A two-dimensional donor in a disc with a magnetic field and a Robin wall: Temple and Lehmann bounds

In effective atomic units, H = ½(−i∇ + A)² − 1/r acts in the 2D continuum region r < 0.5, with ∂ψ/∂r = −ψ at r = 0.5. The vector potential A_φ = 4r describes a uniform field B = 8. States go as e^(imφ). Enclose E, the lowest level with m = 0. Levels are counted within that sector.

Bounds, including intermediate ones, are rounded outwards (lower ones down, upper ones up). Gaps come from the printed numbers.

If E < ρ ≤ E₂, the second level, then (H − E)(H − ρ) ≥ 0. That gives Temple's E ≥ ⟨H⟩ − variance/(ρ − ⟨H⟩) whenever ⟨H⟩ < ρ. Here ½(m/r + A_φ)² = 8r². A polynomial with one node whose local energy Hψ/ψ is proved to exceed 23.9 shows that E₂ does too. Rounding down, take ρ = 23.

Put r = ½x and write the radial function as f(x). On 0 < x < 1,
  Hf = [−2x f″ − 2f′ − (2 − 2x³)f]/x.
The measure is x dx, and f needs f′(1) = −½f(1). In two dimensions ⟨H²⟩ diverges without the cusp f′(0) = −f(0), so that is imposed too. The first three basis functions are
  f₁ = 5 − 5x + 2x²,  Hf₁ = −6 − 4x + 10x² − 10x³ + 4x⁴
  f₂ = 7x² − 5x³,  Hf₂ = −56 + 76x + 10x² + 14x⁴ − 10x⁵
  f₃ = 9x³ − 7x⁴,  Hf₃ = −162x + 206x² + 14x³ + 18x⁵ − 14x⁶
i, j | ⟨fᵢ, fⱼ⟩ | ⟨fᵢ, Hfⱼ⟩ | ⟨Hfᵢ, Hfⱼ⟩
1, 1 | 15/4 | −1781/210 | 12643/630
1, 2 | 51/28 | −5941/1260 | −7289/2310
2, 2 | 31/24 | 9179/1260 | 120412/495
1, 3 | 125/84 | −1249/315 | −16754/3465
2, 3 | 41/36 | 37903/4620 | 204546/715
3, 3 | 41/40 | 34393/3465 | 1787047/4290

Alone, f₁ has ⟨H⟩ = −3562/1575 ≈ −2.26159 and variance 0.2368. Subtracting 0.2368/25.26 ≈ 0.00937 gives E ≥ −2.27096.
The 2×2 secular equation ε² − 21.9771ε − 55.0504 ≈ 0 has roots −2.2703 and 24.248 (rounded up), so E ≤ −2.2703. Lehmann's vector, which maximizes the Temple bound, is near
  f = 26f₁ + f₂ = 130 − 130x + 59x² − 5x³,
  Hf = −212 − 28x + 270x² − 260x³ + 118x⁴ − 10x⁵,
with ⟨H⟩ ≈ −2.26948 and variance 0.03580. Subtracting 0.03580/25.27 ≈ 0.00142 gives E ≥ −2.27090.
The 3×3 secular equation ε³ − 115.9954ε² + 1989.808ε + 5127.675 ≈ 0 has roots −2.2705, 23.943 and 94.324 (rounded up), so E ≤ −2.2705. Lehmann's vector is near
  f = 32f₁ + 3f₂ − f₃ = 160 − 160x + 85x² − 24x³ + 7x⁴,
  Hf = −360 + 262x + 144x² − 334x³ + 170x⁴ − 48x⁵ + 14x⁶,
with ⟨H⟩ ≈ −2.2705110 and variance 0.001218. Subtracting 0.001218/25.27 ≈ 0.0000482 gives E ≥ −2.2705592.

More polynomials close the gap, which is given relative to Δ = E₂ − E ≈ 26.2:
functions | Ritz upper | Temple with Ritz's vector | Lehmann lower | gap/Δ | seconds
1 | −2.2615 | −2.2710 | −2.2710 | 3.6e-4 | 0.002
2 | −2.27036 | −2.27113 | −2.27084 | 1.8e-5 | 0.003
3 | −2.2705531 | −2.2705595 | −2.2705589 | 2.2e-7 | 0.003
4 | −2.27055376 | −2.27055480 | −2.27055472 | 3.7e-8 | 0.004

The sector's lowest level of H + gr² is concave in g, with slope ⟨r²⟩. Local-energy bounds put it above −2.17531 at g = 1, above −2.36618 at g = −1 and below −2.27055 at g = 0. The two chords give 0.09524 ≤ ⟨r²⟩ ≤ 0.09563.